Second-order bounds on the occupation of π₈ in acenaphthene

Acenaphthene, C₁₂H₁₀, has the SMILES c1cc2CCc3cccc(c1)c23, whose order numbers its heavy atoms. Its heavy atoms are held planar, with these (x, y, z) in Å and their images under x → −x and y → −y: C1 (0, 2.43, −1.32), C2 (0, 2.40, 0.10), C3 (0, 1.18, 0.74), C4 (0, 0.78, 2.21), C9 (0, −1.28, −2.09), C10 (0, 0, −1.46), C12 (0, 0, −0.05), H on C4 (0.88, 1.18, 2.73). The other hydrogens lie on the outer bisectors, with C–H = 1.09 Å. π means odd in x. Ĥ is the Coulomb Hamiltonian of 6 of its 14 valence π electrons (76 electrons in all are frozen) in 10 orbitals: π₅² π₆² π₇² of Hartree–Fock (RHF) in 6-31G, and the 7 virtual π combinations closest to the STO-3G space. Its rounded integrals define a finite-basis problem, not the continuum one. Energies are in Eh, with totals counted from E(RHF) = −460.092 Eh. The Fock levels are π₅ −0.370, π₆ −0.315 (22% on C12), π₇ −0.272 (18% each on C11 and C9), π₈ 0.175 (18% each on C3 and C6), π₉ 0.217 (22% on C10), π₁₀ 0.287, π₁₁ 0.374, π₁₂ 0.495 (20% on C10), π₁₃ 0.609 (44% on H) and π₁₄ 0.761 (45% on H). Percentages are uncertified weights of orbitals on atoms (all H together) and, below, of vectors in excitations i → a of the RHF determinant (only the largest are listed).

ψ is the lowest of 2510 ¹A₁ states (in C₂v), and A is the occupation of π₈, the number of electrons in that orbital. Operators are projected on these states. Enclose ⟨A⟩ in ψ with a width quadratic in the error of the trial states φ: Ritz vectors in the Hartree–Fock determinant's Krylov spaces. A sharp floor under the second level may be used. Bounds are rounded outwards. Widths are taken from the printed bounds; other table entries, intermediate steps and diagnostics use unrounded values.

As exceptions, shares of the width and ratios quoted in the text come from the printed numbers. The bound s on the sine of φ's angle to ψ is rounded up.

The one-electron matrix of A has the rounded eigenvalues 0 (×9), 1. Filling the unrounded ones from either end with 3 pairs gives A₋ = 0 ≤ A ≤ A₊ = 2. The second ¹A₁ level (83% π₇ → π₈), rounded down, is β = 0.238. A verified Cholesky factorization of Ĥ − β plus a rank-one term proves that only ψ lies below it (this step needs the whole matrix, and is not timed below). Let E and a be the means in φ, r = (Ĥ − E)φ, σ = ‖r‖ and f = (A − a)φ. By Temple and Eckart, the sine of φ's angle to ψ is at most s = σ/√(σ² + (β − E)²).

For x ⊥ φ, subtracting [Ĥ, |x⟩⟨φ| − |φ⟩⟨x|] from A leaves ⟨A⟩ unchanged since ψ is an eigenstate (the hypervirial theorem). In φ, the mean becomes a′ = a − 2⟨r, x⟩ and the spread ρ = ‖f − Kx‖, where K is Ĥ − E projected off φ. Splitting ψ along and across φ then puts ⟨A⟩ between a′ ∓ 2sρ + s²(A∓ − a′ ∓ 2σ‖x‖), and solving Kx ≈ f removes the term linear in s.

Krylov 6 has E = −0.0531 and σ = 0.007482, so s = 0.007482/√(0.007482² + 0.2911²) ≈ 0.0257. It has a = 0.05297, ‖f‖ = 0.2739 and ⟨r, f⟩ = −0.000144. On f, K has mean 0.61878 and root mean square 0.64982, so the best multiple is x = (0.61878/0.64982²) f = 1.47 f, with ρ = 0.2739×√(1 − (0.61878/0.64982)²) ≈ 0.084. With x minimizing ρ among m vectors f, Kf, …:
m | ms | ρ | ‖x‖ | a′ | 2sρ | lower | upper
0 | – | 0.274 | 0 | 0.05297 | 0.0141 | 0.038 | 0.069
1 | 13 | 0.0837 | 0.401 | 0.05339 | 0.00430 | 0.0490 | 0.0590
2 | 26 | 0.0410 | 0.465 | 0.05374 | 0.00211 | 0.0515 | 0.0572
4 | 41 | 0.0156 | 0.496 | 0.05402 | 0.000800 | 0.0531 | 0.0562
8 | 59 | 0.00285 | 0.505 | 0.05420 | 0.000147 | 0.0540 | 0.0557
16 | 86 | 9.30×10⁻⁵ | 0.506 | 0.05421 | 4.78×10⁻⁶ | 0.0541 | 0.0556

At m = 16 the bounds are 0.05421 − 4.78×10⁻⁶ − 0.000660×(0.054 + 0.0076) and 0.05421 + 4.78×10⁻⁶ + 0.000660×(1.946 + 0.0076). The two terms in ρ are then 0.64% of the width, against 91% at m = 0. The last x is 52% π₇² → π₈², 14% π₅ π₇ → π₈ π₁₀ and 12% π₆ π₇ → π₈ π₉, and its largest contributions to a′ − a are 0.0013 (π₇² → π₈²) and −0.00020 (π₅² → π₈²).

Diagonalization gives 0.054280, from which these errors are counted. Each row uses the first m within 15% of its best width, and the last column divides its width by 0.0543, the distance from RHF's 0 to the uncertified true 0.0543 (A₋ or A₊ marks a bound no better than that):
φ | dimension | σ | s | error of a | of the last a′ | width at m = 0 | m used | lower | upper | relative width
RHF | 1 | 0.211 | 0.664 | −0.054 | −0.054 | 0.88 | 0 | A₋ | 0.88 | 16
Krylov 2 | 2 | 0.0855 | 0.289 | −0.030 | −0.0094 | 0.30 | 4 | 0.03 | 0.22 | 3.5
Krylov 4 | 4 | 0.0225 | 0.0773 | −0.0059 | −0.00063 | 0.094 | 8 | 0.052 | 0.066 | 0.26
Krylov 6 | 6 | 0.00748 | 0.0257 | −0.0013 | −7.1×10⁻⁵ | 0.031 | 16 | 0.0541 | 0.0556 | 0.028
Krylov 8 | 8 | 0.00316 | 0.0109 | −0.00040 | −1.2×10⁻⁵ | 0.014 | 16 | 0.05425 | 0.05450 | 0.0046
Krylov 12 | 12 | 0.000631 | 0.00217 | −7.5×10⁻⁶ | −4.0×10⁻⁷ | 0.0025 | 16 | 0.0542787 | 0.0542887 | 0.00018

For RHF the commutator gains less than 15%. From Krylov 2 to Krylov 12, s falls 130-fold, the plain width 120-fold and the corrected one 19000-fold. The largest changes of occupation from RHF are π₅ −0.037, π₆ −0.044, π₇ −0.059, π₈ +0.054 and π₉ +0.041 (uncertified).